A rational local energy for a quartic-plus-sextic potential in three dimensions

(a) A particle in three dimensions has H = −∇² + V with V = r⁶/4 + r⁴/4 (ħ²/2m = 1). E₀ is its lowest energy. Bound E₀ by Barta's inequality, with a polynomial factor in the positive function, and by a trial state.
(b) E₀ is its lowest energy with angular momentum ℓ = 2. The rest is as in (a).

Bounds are rounded outwards (lower ones down, upper ones up). Gaps and percentages come from the rounded numbers as printed.

(a) The ground state has no node, so work among radial states. Here ∇²ψ = ψ″ + 2ψ′/r, with weight r².

If ψ > 0 and U = Hψ/ψ, the energy of any gψ is ∫ψ²(g′² + Ug²) with the same weight, so E₀ ≥ inf U.

Take ψ = φ = e^(−3r²/4). Then
  ψ′/φ = −3r/2
  ∇²ψ/φ = 9r²/4 − 9/2
  U = r⁶/4 + r⁴/4 − 9r²/4 + 9/2
  U − 5/2 = r⁶/4 + r⁴/4 − 9r²/4 + 2 = (1/4)r²(r² − 3/2)² + (r² − 45/32)² + 23/1024 ≥ 0
so E₀ ≥ 5/2 = 2.5.

Take ψ = (1 + r²/2)φ with φ = e^(−33r²/32). Then
  ψ′/φ = −33r³/32 − 17r/16
  ∇²ψ/φ = 1089r⁴/512 − 759r²/256 − 51/16
  U = (r⁸/8 + 3r⁶/8 − 961r⁴/512 + 759r²/256 + 51/16)/(1 + r²/2)
  (r² + 2)(U − 3) = r⁸/4 + 3r⁶/4 − 961r⁴/256 + 375r²/128 + 3/8 = (r² − 3/2)²(r⁴/4 + 3r²/2 + 1/6) + 13r⁴/768 + 7r²/128 ≥ 0
so E₀ ≥ 3.

Take ψ = (1 + 19r²/25 + 9r⁴/25)φ with φ = e^(−7r²/5). Then
  ψ′/φ = −126r⁵/125 − 86r³/125 − 32r/25
  ∇²ψ/φ = 1764r⁶/625 − 3206r⁴/625 + 18r²/125 − 96/25
  U = (9r¹⁰/100 + 7r⁸/25 − 1489r⁶/625 + 13449r⁴/2500 − 18r²/125 + 96/25)/(1 + 19r²/25 + 9r⁴/25)
  (9r⁴ + 19r² + 25)(U − 131/40) = 9r¹⁰/4 + 7r⁸ − 1489r⁶/25 + 21003r⁴/200 − 2633r²/40 + 113/8 = (r² − 5/3)²[(9/4)r²(r² − 1/2)² + (67/4)(r² − 11/20)² + 107r²/400 + 29/1600] + 71r⁶/600 + 451r⁴/450 ≥ 0
so E₀ ≥ 131/40 = 3.275.

Upper bound. The mean energy of any trial state is at least E₀. The state ψ = e^(−ar²/2) has ⟨rⁿ⁺²⟩/⟨rⁿ⟩ = (n + 3)/(2a), and kinetic energy 3a/2. So ⟨H⟩ = 3a/2 + 105/(32a³) + 15/(16a²), which has a minimum near a = 1.72, and a = 5/3 gives E₀ ≤ 5/2 + 567/800 + 27/80 = 2837/800 < 3.547.

A more flexible state does better. Take ψ = (1 + 5r²/6)φ with φ = e^(−5r²/4), so that ψ′/φ = −25r³/12 − 5r/6. Averaging over the normalized φ², ⟨rⁿ⁺²⟩/⟨rⁿ⟩ = (n + 3)/5, so ⟨r²⟩ = 3/5, ⟨r⁴⟩ = 3/5, ⟨r⁶⟩ = 21/25, ⟨r⁸⟩ = 189/125 and ⟨r¹⁰⟩ = 2079/625. Then
  norm = ⟨25r⁴/36 + 5r²/3 + 1⟩ = 5/12 + 1 + 1 = 29/12
  kinetic = ⟨625r⁶/144 + 125r⁴/36 + 25r²/36⟩ = 175/48 + 25/12 + 5/12 = 295/48
  potential = ⟨25r¹⁰/144 + 85r⁸/144 + 2r⁶/3 + r⁴/4⟩ = 231/400 + 357/400 + 14/25 + 3/20 = 109/50
and E₀ ≤ (295/48 + 109/50)/(29/12) = 9991/2900 < 3.446.

So 3.275 ≤ E₀ ≤ 3.446, a gap of 5.0% of the zero-point energy. Numerically (uncertified) E₀ ≈ 3.4262. On the same scale the lower bounds 2.500, 3.000 and 3.275 miss it by 27%, 12% and 4.4%, and the upper bounds 3.547 and 3.446 by 3.5% and 0.58%.

(b) Writing ψ = r²Yf(r), with Y a spherical harmonic, makes f a radial function in 7 dimensions, with ∇²f = f″ + 6f′/r and weight r⁶.

If f > 0 and U = Hf/f, the energy of any gf is ∫f²(g′² + Ug²) with the same weight, so E₀ ≥ inf U.

Take f = φ = e^(−r²). Then
  f′/φ = −2r
  ∇²f/φ = 4r² − 14
  U = r⁶/4 + r⁴/4 − 4r² + 14
  U − 9 = r⁶/4 + r⁴/4 − 4r² + 5 = (r² − 2)²(r²/4 + 5/4) ≥ 0
so E₀ ≥ 9.

Take f = (1 + r²/2)φ with φ = e^(−5r²/4). Then
  f′/φ = −5r³/4 − 3r/2
  ∇²f/φ = 25r⁴/8 − 15r²/2 − 21/2
  U = (r⁸/8 + 3r⁶/8 − 23r⁴/8 + 15r²/2 + 21/2)/(1 + r²/2)
  (r² + 2)(U − 47/5) = r⁸/4 + 3r⁶/4 − 23r⁴/4 + 28r²/5 + 11/5 = (r² − 2)²(r⁴/4 + 7r²/4 + 3/20) + (1/10)(r² − 4)² ≥ 0
so E₀ ≥ 47/5 = 9.4.

Take f = (1 + 5r²/8 + 21r⁴/40)φ with φ = e^(−33r²/20). Then
  f′/φ = −693r⁵/400 + 3r³/80 − 41r/20
  ∇²f/φ = 22869r⁶/4000 − 3069r⁴/160 + 2841r²/400 − 287/20
  U = (21r¹⁰/160 + 23r⁸/80 − 5311r⁶/1000 + 3109r⁴/160 − 2841r²/400 + 287/20)/(1 + 5r²/8 + 21r⁴/40)
  (21r⁴ + 25r² + 40)(U − 252/25) = 21r¹⁰/4 + 23r⁸/2 − 5311r⁶/25 + 56557r⁴/100 − 5361r²/10 + 854/5 = (r² − 4/5)²[(r² − 12/5)²(21r²/4 + 371/10) + 8(r² − 903/400)² + 631/20000] + 4(r² − 7/5)² + 39r²/1250 + 254/3125 ≥ 0
so E₀ ≥ 252/25 = 10.08.

Upper bound. The state f = e^(−ar²/2) has ⟨rⁿ⁺²⟩/⟨rⁿ⟩ = (n + 7)/(2a), and kinetic energy 7a/2. So ⟨H⟩ = 7a/2 + 693/(32a³) + 63/(16a²), which has a minimum near a = 2.20, and a = 7/3 gives E₀ ≤ 49/6 + 2673/1568 + 81/112 = 49837/4704 < 10.595.

A more flexible state does better. Take f = (1 + 2r²)φ with φ = e^(−3r²/2), so that f′/φ = r − 6r³. Averaging over the normalized φ², ⟨rⁿ⁺²⟩/⟨rⁿ⟩ = (n + 7)/6, so ⟨r²⟩ = 7/6, ⟨r⁴⟩ = 7/4, ⟨r⁶⟩ = 77/24, ⟨r⁸⟩ = 1001/144 and ⟨r¹⁰⟩ = 5005/288. Then
  norm = ⟨4r⁴ + 4r² + 1⟩ = 7 + 14/3 + 1 = 38/3
  kinetic = ⟨36r⁶ − 12r⁴ + r²⟩ = 231/2 − 21 + 7/6 = 287/3
  potential = ⟨r¹⁰ + 2r⁸ + 5r⁶/4 + r⁴/4⟩ = 5005/288 + 1001/72 + 385/96 + 7/16 = 1715/48
and E₀ ≤ (287/3 + 1715/48)/(38/3) = 6307/608 < 10.374.

So 10.080 ≤ E₀ ≤ 10.374, a gap of 2.8% of the height above the bottom of the well. Numerically (uncertified) E₀ ≈ 10.3325. On the same scale the lower bounds 9.000, 9.400 and 10.080 miss it by 13%, 9.0% and 2.4%, and the upper bounds 10.595 and 10.374 by 2.5% and 0.40%.